How much do the electrons of Te¹⁶⁺ repel?

Te¹⁶⁺ (krypton-like tellurium) has 36 electrons and a fixed nucleus, with H = Σᵢ(−½∇ᵢ² − 52/rᵢ) + W (continuum, nonrelativistic, atomic units), where W sums 1/rᵢⱼ over 630 pairs. Bound ⟨W⟩ and ⟨Σ1/rᵢ⟩ in an exact ground state, of energy E.

Bounds are rounded outwards (lower ones down, upper ones up). The gap and percentages come from the printed numbers.

The Hartree–Fock determinant [Ar] 3d¹⁰ 4s² 4p⁶ ¹S gives E ≤ −6517. So for any number t, a lower bound L on H + tW gives, in the ground state, t⟨W⟩ ≥ L − E ≥ L + 6517. Smearing the 36 electrons to Gaussians of width s lowers their repulsion, and their difference from a screening charge (charges q shaped like exp(−r²/a²)) has a positive Coulomb energy. Dropping that square gives Onsager's inequality W ≥ Σᵢu(rᵢ) − D, with u(r) = maxₛ[Σq erf(r/√(a² + s²))/r − 1/(√(2π)s)] and D = ΣΣqq′/√(π(a² + a′²)). That leaves independent electrons, whose lowest levels we add up. At t = 0, (q, a) = (1.7, 0.029), (6.2, 0.084), (17.1, 0.24), (10.9, 0.6) gives D ≤ 2013.52 (the unrounded sum of self-energies near 39.8, 183, 486, 79.0 and cross terms near 134, 136, 34.8, 470, 126, 325). At a few radii, with one term for each Gaussian and the smeared electron's self-energy last, adding the terms as rounded:

r | best s | u(r) | screened charge 52 − ru
0.02 | 0.021 | 48 + 79 + 80 + 20 − 19 = 208 | 47.8
0.05 | 0.030 | 30.9 + 70.9 + 78.7 + 20.4 − 13.3 = 187.6 | 42.6
0.1 | 0.045 | 16.9 + 53.5 + 74.8 + 20.3 − 8.9 = 156.6 | 36.3
0.2 | 0.076 | 8.5 + 30.6 + 63.2 + 19.6 − 5.2 = 116.7 | 28.7
0.5 | 0.18 | 3.40 + 12.40 + 33.57 + 16.15 − 2.22 = 63.30 | 20.4
1 | 0.39 | 1.70 + 6.20 + 17.07 + 10.38 − 1.02 = 34.33 | 17.7
2 | 0.88 | 0.85 + 3.10 + 8.53 + 5.41 − 0.45 = 17.44 | 17.1

Lower bounds on the filled levels of −½∇² − 52/r + u are 1s² −1149.52, 2s² −188.15, 2p⁶ −178.69, 3s² −50.06, 3p⁶ −45.94, 3d¹⁰ −38.11, 4s² −19.33, 4p⁶ −17.74, so E ≥ −4649.44 − 2013.52 ≥ −6663. That gap, 146 or 2.2% of the upper bound's size, gets divided by t, so t can't be small, while a large t distorts the atom.

The ground state's kinetic energy is |E| (virial theorem), so rescaling it gives the sharper 2|E| − t⟨W⟩ ≤ 2√(|E||L|). As |E| − √(|E||L|) grows with |E| here, 6517 may stand for |E|. The table shows both versions.

t | L | ⟨W⟩, plain | ⟨W⟩, rescaled
−1 | −8788 | ≤ 2271 | ≤ 2102
−0.95 | −8668 | ≤ 2265 | ≤ 2104
−0.7 | −8088 | ≤ 2245 | ≤ 2124
−0.5 | −7650 | ≤ 2266 | ≤ 2176
−0.3 | −7237 | ≤ 2400 | ≤ 2338
−0.15 | −6943 | ≤ 2840 | ≤ 2796
0.1 | −6485 | ≥ 320 | ≥ 320
0.2 | −6314 | ≥ 1015 | ≥ 1023
0.3 | −6149 | ≥ 1226 | ≥ 1244
0.5 | −5843 | ≥ 1348 | ≥ 1384
0.7 | −5578 | ≥ 1341 | ≥ 1393
1 | −5277 | ≥ 1240 | ≥ 1305

At t = −1, the repulsion is gone, and L = −52²(2/2 + 8/8 + 18/18 + 8/32). Hence ⟨W⟩ ≤ 2(6517 − √(6517 × 8788))/(−1) ≤ 2102.

At t = 0.7, with u and D multiplied by 1.7, (q, a) = (2.3, 0.032), (7.6, 0.11), (17.3, 0.36), (5.6, 1.9) gives 1.7D ≤ 2369.15 (the unrounded sum of self-energies near 112, 356, 564, 11.2 and cross terms near 293, 211, 13.0, 670, 42.9, 96.1) and, per electron, the lower bounds 1s² −1063.46, 2s² −130.93, 2p⁶ −117.49, 3s² −15.12, 3p⁶ −10.47, 3d¹⁰ −2.11, 4s² −0.38, 6 at the edge of the continuum −0.01, so H + tW ≥ −3208.70 − 2369.15 ≥ −5578. Hence ⟨W⟩ ≥ 2(6517 − √(6517 × 5578))/0.7 ≥ 1393.

So 1393 ≤ ⟨W⟩ ≤ 2102, around the determinant's 1919. The width is 37% of that value and 4.9 times the energy gap, and rescaling removed 21% of the plain interval. The virial theorem also gives 52⟨Σ1/rᵢ⟩ = ⟨W⟩ + 2|E|, so ⟨Σ1/rᵢ⟩ is between (1393 + 13034)/52 ≥ 277 and (2102 + 13326)/52 ≤ 297. The determinant has 2 × 51.5 + 2 × 11.8 + 6 × 11.8 + 2 × 4.3 + 6 × 4.3 + 10 × 4.1 + 2 × 1.9 + 6 × 1.8 ≈ 287, subshell by subshell. The ratio of repulsion to nuclear attraction, ⟨W⟩/(⟨W⟩ + 2|E|), lies between 0.094 and 0.139.